Delsarte–Yudin and Cohn–Woo three-point bounds for 26 axes on ℝP³ with the Riesz repulsion 1/r⁵

N = 26 undirected axes in ℝ⁴ act as classical particles. Two at an angle θ have the distance r = sin θ. (As unit quaternions they are orientations of a rigid body, and θ is half the rotation angle.) The energy E sums 1/r⁵ over all 325 pairs, and E₀ is its minimum.

Bounds are rounded outwards (lower ones down, upper ones up). The percentages that pairs and triples leave or close come from the printed bounds, and shares of the slack are rounded so that they add up.

With t = cos²θ, a pair has f(t) = 1/(1 − t)^(5/2). The zonal polynomials of ℝP³ are P₁ = (4t − 1)/3, P₂ = (16t² − 12t + 1)/5, P₃ = (64t³ − 80t² + 24t − 1)/7, P₄ = (256t⁴ − 448t³ + 240t² − 40t + 1)/9, … By the addition theorem, each structure factor S_k = 1 + (1/13) Σ_pairs P_k(t) is a sum of squares. For h = Σ c_k P_k,
E = 338 c₀ − 13 h(1) + Σ_pairs (f − h) + 13 Σ_(k≥1) c_k S_k,
so E₀ ≥ 338 c₀ − 13 h(1) if h ≤ f and c₁, c₂, … ≥ 0.

Where should h touch f? The uniform moments are ⟨t^j⟩ = 1/4, 1/8, 5/64, 7/128, … If S₁ to S_m vanished, a particle's 25 partners would have Σ t^j = 26⟨t^j⟩ − 1 = 11/2, 9/4, 33/32, 27/64, … up to j = m. Rule m, the Gauss or Radau quadrature for these sums, puts w partners at each root t of a polynomial. As f's derivatives are nonnegative, its Hermite interpolant there is an h ≤ f. Each has c_k ≥ 0, and proves E₀ ≥ 13 Σ w f. The last column is the rule's own 1 + Σ w P_(m+1)(t), which no real configuration can make negative. All entries are calculated from the unrounded t and w.
m | polynomial | t (w) | f(t) | lower bound | S_(m+1)
1 | 50t − 11 | 0.220 (25) | 1.861 | 604 | −3.3
2 | t(22t − 9) | 0 (11.56), 9/22 (13.44) | 1.000, 3.726 | 801.3 | −1.0
3 | 128t² − 66t + 3 | 0.050 (14.78), 0.465 (10.22) | 1.138, 4.782 | 854.0 | 1.6
At m = 4, the rule has a root outside (0, 1). Rule 3 has S₅ = 2.6, S₆ = −1.2, S₇ = 1.7, S₈ = 1.1, S₉ = 1.4. Imposing S_k ≥ 0 up to k = 16 gives 858.5.

For an explicit h of degree 3, round the nodes to 0.05, 0.05, 0.45, 0.45 (doubled where h is tangent). Calculated unrounded and shown to 3 decimals, f's divided differences are
order 0: 1.137, 1.137, 4.458, 4.458
order 1: 2.992, 8.302, 20.261
order 2: 13.275, 29.899
order 3: 41.56
h = 1.137 + 2.992(t − 0.05) + 13.275(t − 0.05)² + 41.56(t − 0.05)²(t − 0.45)
= 0.974 + 3.638t − 9.583t² + 41.56t³
= 3.932 + 14.871 P₁ + 13.24 P₂ + 4.546 P₃.
Here f − h = (t − 0.05)²(t − 0.45)² f⁽⁴⁾(ξ)/24 ≥ 0, h(1) = 36.589 and E₀ ≥ 853.

Could real particles follow rule 3? Call its shells A, B. The polynomials ℓ_a = Σ ℓ_ak P_k that are 1 on shell a and 0 on the others are 0.5188 − 1.8078 P₁, 0.4812 + 1.8078 P₁. Sums of their products would be uniform averages, so a pair in shell c, at t, would carry 26 Σ ℓ_ak ℓ_bk P_k(t)/n_k − ℓ_a(1)δ_bc − ℓ_b(1)δ_ac triangles with the other sides a and b, where n_k = 1, 9 counts harmonics. The table uses the unrounded t and ℓ.
ab on c | Gram determinant (best signs) | count
AA on A | 0.871 | 7.064
AB on A | 0.503 | 6.715
BB on A | 0.228 | 3.507
AA on B | 0.503 | 9.708
AB on B | 0.228 | 5.07
BB on B | 0.239 | 4.151
The counts aren't all integers.

For three distinct particles x, y, z let u = x·y, v = x·z, p = y·z − uv and q = (1 − u²)(1 − v²). The zonal polynomials of the azimuths about x become Q₀ = 1, Q₁ = p, Q₂ = (3p² − q)/2, Q₃ = (5p³ − 3pq)/2, Q₄ = (35p⁴ − 30p²q + 3q²)/8, Q₅ = (63p⁵ − 70p³q + 15pq²)/8, … Averaged over triples, for i, j of the parity of k, M_k[i, j] = 24⟨u^i v^j Q_k⟩ + ⟨u^(i+j) (1 − u²)^k⟩ is positive semidefinite, by the same addition theorem, and the Gram determinant requires q ≥ p². A semidefinite program adds this up to total degree D, and interval arithmetic verifies its bound.
D | moments | nearest shells t (w) with w > 0.06, uncertified | lower bound | seconds
12 | 33 | 0 (5.5), 0.09 (9.9), 0.47 (9.7) | no gain | 0.3
16 | 63 | 0 (4.9), 0.07 (8.3), 0.17 (2.3), 0.46 (7.1), 0.5 (2.4) | 860.8 | 0.9
20 | 107 | 1×10⁻⁵ (5.3), 0.04 (3.6), 0.13 (6.7), 0.31 (0.4), 0.48 (9) | 863.3 | 7.6
24 | 168 | …, 0.03 (4.2), 0.12 (5.5), 0.19 (2), 0.45 (1.1), 0.48 (8) | 863.6 | 29

The best of 1000 numerical descents has, numerically, 6 kinds of site (6 + 6 + 6 + 3 + 3 + 2), with t from 0 to 0.554. Its verified energy gives 863.6 ≤ E₀ ≤ 874.3. Pairs alone leave 1.8% of the upper bound. Triples close 0% of that at D = 12, 14.6% at D = 16, 30.4% at D = 20 and 32.3% at D = 24, leaving 1.2%.

At D = 20 the gain over pairs (uncertified) falls to 95% without M₀, 58% without M₁, 67% without M₂, 48% without M₃, 76% without M₄ and 76% without M₅. It stays above 95% without q ≥ p². These tests don't cover the other constraints. At D = 24, S₁ to S₇ are 0.00015, 0.0012, 0.012, 1.9, 1.7, 0.40, 0.24 in the relaxed optimum and 3.3×10⁻⁵, 0.0047, 0.053, 1.9, 1.5, 0.52, 0.57 in the trial. On the trial, the certificate's slack comes from M₆ (34%), M₅ (16%), M₄ (15%), penalized triangles (14%), M₃ (10%), M₂ (6%) and smaller terms (5%). No pair's slack can exceed the gap, so interval bounds on it show that a ground state has every r ≥ 0.39.